Rotational levels of ¹³⁸Ba³⁵Cl⁺ up to J = 80

For the ¹Σ⁺ state of ¹³⁸Ba³⁵Cl⁺, let ρ = r/(2.602 Å) > 0 be the scaled bond length and z = 1 − 1/ρ. At rotational quantum number J, in cm⁻¹,

H_J = 0.08926(−d²/dρ² + J(J + 1)/ρ²) + V, V = 306900z² − 322000z³ − 370000z⁴ − 154000z⁵ + 16000000z⁶.

The constant B = 0.08926 belongs to the reduced mass 27.895 u. V was fitted to CCSD(T)/def2-TZVPP energies from 2.35 to 2.95 Å (rms error 1 cm⁻¹ about its unrounded minimum) and made to keep a single well outside that range; the rounded numbers define H_J.

Bound the lowest eigenvalue E(J) for J ≤ 80, and the rotational constant B₀ = 0.08926⟨1/ρ²⟩ of the J = 0 state. All claims are about this model, not about experiment.

Bounds, including the coefficients of linear ones, the range of B₀'s percentage change and any figure marked "at least", are rounded outwards (lower ones down, upper ones up). Gaps and percentages come from the printed numbers.

By Sturm's theorem V ≥ 252000z² for all z < 1. The right side is Kratzer's potential, 252000/ρ² − 504000/ρ + 252000. Its 1/ρ² term joins the centrifugal one, leaving a Coulomb problem at any J. With g = 252000/0.08926 = 2823213.09 and n = ½ + √(g + (J + ½)²),

E(J) ≥ 252000·(1 − g/n²).

At J = 0, n = 1680.742047 and E ≥ 149.9; at J = 80, n = 1682.669235 and E ≥ 726.4. The curve 253000(z − 0.0004)² − 1, also under V and with its own g = 2834416.31, gives a lower bound β on the next level when n is raised by 1.

Trial functions ρ^p exp(−bρ) have rational moments. For J = 0 take p = 1851.8 and b = 1850, so that (3703.6 − k)⟨zᵏ⁺¹⟩ = (3.6 − 2k)⟨zᵏ⟩ + k⟨zᵏ⁻¹⟩ and ⟨z⟩ = 0.000972, ⟨z²⟩ = 0.000270501, ⟨z³⟩ = 4.960×10⁻⁷, ⟨z⁴⟩ = 2.19×10⁻⁷, ⟨z⁵⟩ = 2.76×10⁻¹⁰ and ⟨z⁶⟩ = 2.96×10⁻¹⁰. The kinetic energy is 0.08926·1850²/3702.6 = 82.5075 and ⟨V⟩ = 83.0166 − 0.1597 − 0.0810 − 4×10⁻⁵ + 0.0047. The sum ε, rounded up below, is an upper bound, and with the variance σ² Temple's lower bound is ε − σ²/(β − ε).

J | Kratzer's bound | p | b | ε | σ² | β | Temple's bound
0 | 149.9 | 1851.8 | 1850 | 165.289 | 12.3 | 448.8 | 165.244
20 | 187.3 | 1852 | 1850 | 202.711 | 12.3 | 486.2 | 202.667
40 | 296.1 | 1852.7 | 1850 | 311.362 | 12.3 | 594.6 | 311.318
60 | 475.9 | 1849.8 | 1846 | 491.090 | 12.4 | 774 | 491.045
80 | 726.4 | 1848.3 | 1843 | 741.642 | 12.4 | 1023.9 | 741.597

At J = 80 the gap between the bounds, relative to the rotational energy 576.4, is 2.6% with Kratzer's curve (200 ms) and 0.0078% with Temple's (70 ms, given β). Mixing in the powers ρ^(p−2) to ρ^(p+2) gives [741.628455, 741.628464], or 1.6×10⁻⁶% (4 ms, given β, p and b), and with ρ^(p−4) to ρ^(p+4) the gap is 1.7×10⁻⁷% (6 ms). Those nine functions give 165.275707 ≤ E(0) ≤ 165.275708, 202.698087 ≤ E(20) ≤ 202.698088, 311.349169 ≤ E(40) ≤ 311.349170, 491.076680 ≤ E(60) ≤ 491.076681 and 741.628462 ≤ E(80) ≤ 741.628463.

H_J is linear in λ = J(J + 1), so E is a minimum of linear functions and concave in λ. It lies above the chord from λ = 0 to 6480, and below the line given by the J = 0 trial function, whose ⟨1/ρ²⟩ is 3700²/(3703.6·3702.6). For all 81 values of J at once,

165.275 + 0.0889433λ ≤ E(J) ≤ 165.289 + 0.0891107λ.

At J = 40 (λ = 1640) this reads 311.142012 ≤ E ≤ 311.430548. The chord loses 0.21 there, against 15 for Kratzer's curve.

B₀ is the slope at λ = 0, so it lies between the slopes of the chords on either side. The operator is just as well defined for the unphysical λ = ±¼. Thirteen functions give E ≥ 165.2534298358 at λ = −¼, E ≤ 165.2757077938 at 0 and E ≥ 165.2979857483 at ¼, so 0.089111818 ≤ B₀ ≤ 0.089111832. Zero-point motion thus changes the rotational constant of ¹³⁸Ba³⁵Cl⁺ by −0.1661% to −0.1659%. Dunham's first-order estimate, with ω = 2√(0.08926·306900) and a₁ = −322000/306900 − 2, is B + 3B²(1 + a₁)/ω = 0.089112034, too high by at least 2.0×10⁻⁷.

Concavity also makes the rigid rotor E(0) + B₀λ an upper bound. Its certified excess, beside the usual centrifugal estimate (0.08926²/306900)λ², is:

J | excess | estimate
20 | [0.0045825, 0.0045905] | 0.00457947
40 | [0.069918, 0.069944] | 0.0698240
60 | [0.348279, 0.348334] | 0.347760
80 | [1.09182, 1.09192] | 1.09010

At J = 80 the estimate is too low by at least 0.0017.

Gaps and ratios use the printed bounds unless stated. Intermediate decimals and uncertified values are each rounded from full precision.